Bazley's bounds for two electrons on a 4-sphere, with truncated Coulomb repulsion

Two electrons on the surface of a 4-sphere in ℝ⁵ have H = −½(∇₁² + ∇₂²) + V, with V = 8/(1 + r) along the chord r, for unit radius. E is the second level of symmetry ¹D°, whose states are functions of r times (x₁y₂ − x₂y₁)(z₁ − z₂) + (x₁z₂ − x₂z₁)(y₁ − y₂).

Bounds are rounded outwards (lower ones down, upper ones up). Gaps come from the printed numbers.

Write the state as f(r) times the free state with orbital momenta 1 and 2. On f, H = 7 + K + V, and means ⟨…⟩ have the weight r⁷(4 − r²)² on [0, 2]. Here Krᵏ = ¼k(k + 12) rᵏ − k(k + 6) rᵏ⁻², so Kr² = −16 + 7r² and Kr⁴ = −40r² + 16r⁴. ⟨Krᵏ⟩ = 0 and ⟨r⟩ = 640/429 give ⟨r²⟩ = 16/7, ⟨r³⟩ = 512/143, ⟨r⁴⟩ = 40/7, ⟨r⁵⟩ = 2048/221, ⟨r⁶⟩ = 320/21, ⟨r⁷⟩ = 8192/323, ⟨r⁸⟩ = 128/3 and ⟨r⁹⟩ = 163840/2261.

K has eigenfunctions f₀ = 1, f₁ = 1 − (7/16)r² and f₂ = 1 − r² + (9/40)r⁴, at 0, 7 and 16, and ⟨f₁²⟩ = ⟨1 − (7/8)r² + (49/256)r⁴⟩ = 1 − 2 + 35/32 = 3/32 and ⟨f₂²⟩ = ⟨1 − 2r² + (29/20)r⁴ − (9/20)r⁶ + (81/1600)r⁸⟩ = 1 − 32/7 + 58/7 − 48/7 + 54/25 = 3/175. If P projects on the first n, Schwarz's inequality gives Bazley's V ≥ P(PV⁻¹P)⁻¹P. K plus this smaller operator is an n × n matrix with all other levels untouched, so its levels are lower bounds. V⁻¹ = (1 + r)/8 needs
⟨f₀|1 + r|f₀⟩ = ⟨1 + r⟩ = 1 + 640/429 = 1069/429
⟨f₀|1 + r|f₁⟩ = ⟨1 + r − (7/16)r² − (7/16)r³⟩ = 1 + 640/429 − 1 − 224/143 = −32/429
⟨f₁|1 + r|f₁⟩ = ⟨1 + r − (7/8)r² − (7/8)r³ + (49/256)r⁴ + (49/256)r⁵⟩ = 4805/21216
⟨f₀|1 + r|f₂⟩ = ⟨1 + r − r² − r³ + (9/40)r⁴ + (9/40)r⁵⟩ = −128/36465
⟨f₁|1 + r|f₂⟩ = ⟨1 + r − (23/16)r² − (23/16)r³ + (53/80)r⁴ + (53/80)r⁵ − (63/640)r⁶ − (63/640)r⁷⟩ = −1696/138567
⟨f₂|1 + r|f₂⟩ = ⟨1 + r − 2r² − 2r³ + (29/20)r⁴ + (29/20)r⁵ − (9/20)r⁶ − (9/20)r⁷ + (81/1600)r⁸ + (81/1600)r⁹⟩ = 51959/1276275.
Normalized, V⁻¹ ≈ [[0.3115, −0.03045, −0.003351], [−0.03045, 0.3020, −0.03816], [−0.003351, −0.03816, 0.2969]], which is inverted before rounding.
For n = 2, inverting and adding K gives [[3.2424, 0.3270], [0.3270, 10.3445]], with second eigenvalue 6.79345 + √(3.55105² + 0.3270²) ≈ 10.360 < 16, so E − 7 ≥ 10.359.
For n = 3, inverting and adding K gives [[3.2443, 0.3373, 0.0800], [0.3373, 10.4013, 0.4411], [0.0800, 0.4411, 19.4263]], with second eigenvalue 10.395 < 27, so E − 7 ≥ 10.395.

Rayleigh–Ritz in the same functions gives upper bounds. Here are the bounds on E − 7, with gaps relative to V's shift of this level, about 3.40.
n | lower | upper | gap
2 | 10.359 | 10.423 | 1.9%
3 | 10.3953 | 10.3988 | 0.10%
4 | 10.39767 | 10.39816 | 0.014%
8 | 10.3980976 | 10.3981007 | 9.1×10⁻⁵%
16 | 10.3981004953 | 10.3981005047 | 2.8×10⁻⁷%
Altogether 17.3981004953 ≤ E ≤ 17.3981005047.